Barta bounds for the 1sσ level of FeH²⁶⁺ at R = 0.25

An electron in ℝ³ has H = −½Δ − 26/r_A − 1/r_B in atomic units, with A and B fixed 0.25 apart. With ξ = (r_A+r_B)/0.25 and η = (r_B−r_A)/0.25, 1sσ is f(ξ)g(η), where f has no node and g has no node. We enclose its energy E without any integral.

Bounds are rounded outwards (lower ones down, upper ones up). Gaps come from the printed bounds.

The atomic ψ = exp(−26r_A) has Hψ/ψ = −338 − 1/r_B, which has no floor. With both cusps, exp(−26r_A − r_B) has Hψ/ψ = −677/2 − 26cos θ, where AB subtends θ at the electron, so −729/2 ≤ E ≤ −625/2.

For E = −32p², 2r_Ar_B(H−E) acts on fg as the sum of
X = −(ξ²−1)∂² − 2ξ∂ + p²(ξ²−1) − 6.75ξ and Y = −(1−η²)∂² + 2η∂ + p²(1−η²) − 6.25η.
X's lowest eigenvalue α and Y's lowest β grow with p and cancel at 1sσ, so α + β ≥ 0 at some p proves E ≥ −32p². By Barta's inequality they lie within the ranges of Xf/f and Yg/g for positive trial functions.

From below, take p = 3.28, t = (ξ−1)/(ξ+1) in [0,1), and f = (ξ+1)^(0.03) e^(−3.28ξ). Then Xf/f has the term (6.56×1.03 − 6.75)ξ ≥ 0.0068, and the rest is −0.2268 − 0.0009t, which runs from −0.2268 at t = 0 to −0.2277 at 1. Adding the ξ term's 0.0068, α ≥ −0.221.
Put g = exp(∫v dη) with v = 3.13 + 0.12η. Then Yg/g = 10.7584 − 6.25η − 10.7584η² − (1−η²)(9.9169 + 0.7512η + 0.0144η²) + 2η(3.13 + 0.12η)
= 0.8415 − 0.7412η − 0.6159η² + 0.7512η³ + 0.0144η⁴,
whose turning and end values are 0.2300 at η = −1, 0.9937 at −0.36, 0.2326 at 0.89 and 0.2500 at 1. So β ≥ 0.230, α + β ≥ 0.009, and E ≥ −32(3.28)² ≥ −344.3. Here and below, coefficients are shown rounded, but each step and value uses the exact ones.

From above, take p = 3.265, and f = (ξ+1)^(0.03) e^(−3.265ξ). Then Xf/f has the term (6.53×1.03 − 6.75)ξ ≤ −0.0241, and the rest is −0.2259 − 0.0009t, which runs from −0.2259 at t = 0 to −0.2268 at 1. Adding the ξ term's −0.0241, α ≤ −0.250.
Put g = exp(∫v dη) with v = 3.23 + 0.01η. Then Yg/g = 10.6602 − 6.25η − 10.6602η² − (1−η²)(10.4429 + 0.0646η + 0.0001η²) + 2η(3.23 + 0.01η)
= 0.2173 + 0.1454η − 0.1974η² + 0.0646η³ + 0.0001η⁴,
whose turning and end values are −0.1900 at η = −1, 0.2488 at 0.48 and 0.2300 at 1. So β ≤ 0.249, α + β ≤ −0.001, and E ≤ −32(3.265)² ≤ −341.12.

At p = 3.28, β's floor 0.230 becomes −6.01 without the coefficient 3.13 and −0.01 without the coefficient 0.12. Without (ξ+1)^(0.03), Xf/f would fall like −0.19ξ and give no bound.

Tuning p and the polynomials in the two exponents, of the listed degrees in t and η, gives these bounds on E. It starts from a fit to the finite-difference results below. The slack is how far the floors lie under α and β at the true p.
degrees | lower | upper | gap/(−E) | slack under α, β | time
0, 0 | −1303 | −44 | 368% | 0.001, 6 | 4 ms
0, 1 | −365 | −341 | 7.0% | 0.001, 0.2 | 30 ms
1, 2 | −343.5 | −341.9 | 0.47% | 4×10⁻⁶, 0.03 | 70 ms
1, 3 | −342.20 | −341.99 | 0.061% | 4×10⁻⁶, 0.004 | 80 ms
2, 4 | −342.030 | −341.998 | 0.0094% | <10⁻⁶, 0.0005 | 0.1 s
3, 6 | −342.0027 | −342.0006 | 0.00061% | <10⁻⁶, 3×10⁻⁵ | 0.2 s
4, 8 | −342.00147 | −342.00122 | 7.3×10⁻⁵% | <10⁻⁶, 2×10⁻⁶ | 0.3 s

Finite differences, uncertified, give E ≈ −342.001 and α = −β ≈ −0.2441. At degree 2, the best Yg/g touches its floor at −1.00 (weight 0.06) and 0.87 (weight 0.94), the weights being the Lagrange multipliers of the search for the highest floor. As a distribution these have ⟨η⟩ = 0.76 and ⟨η²⟩ = 0.77, against the true 0.85 and 0.74.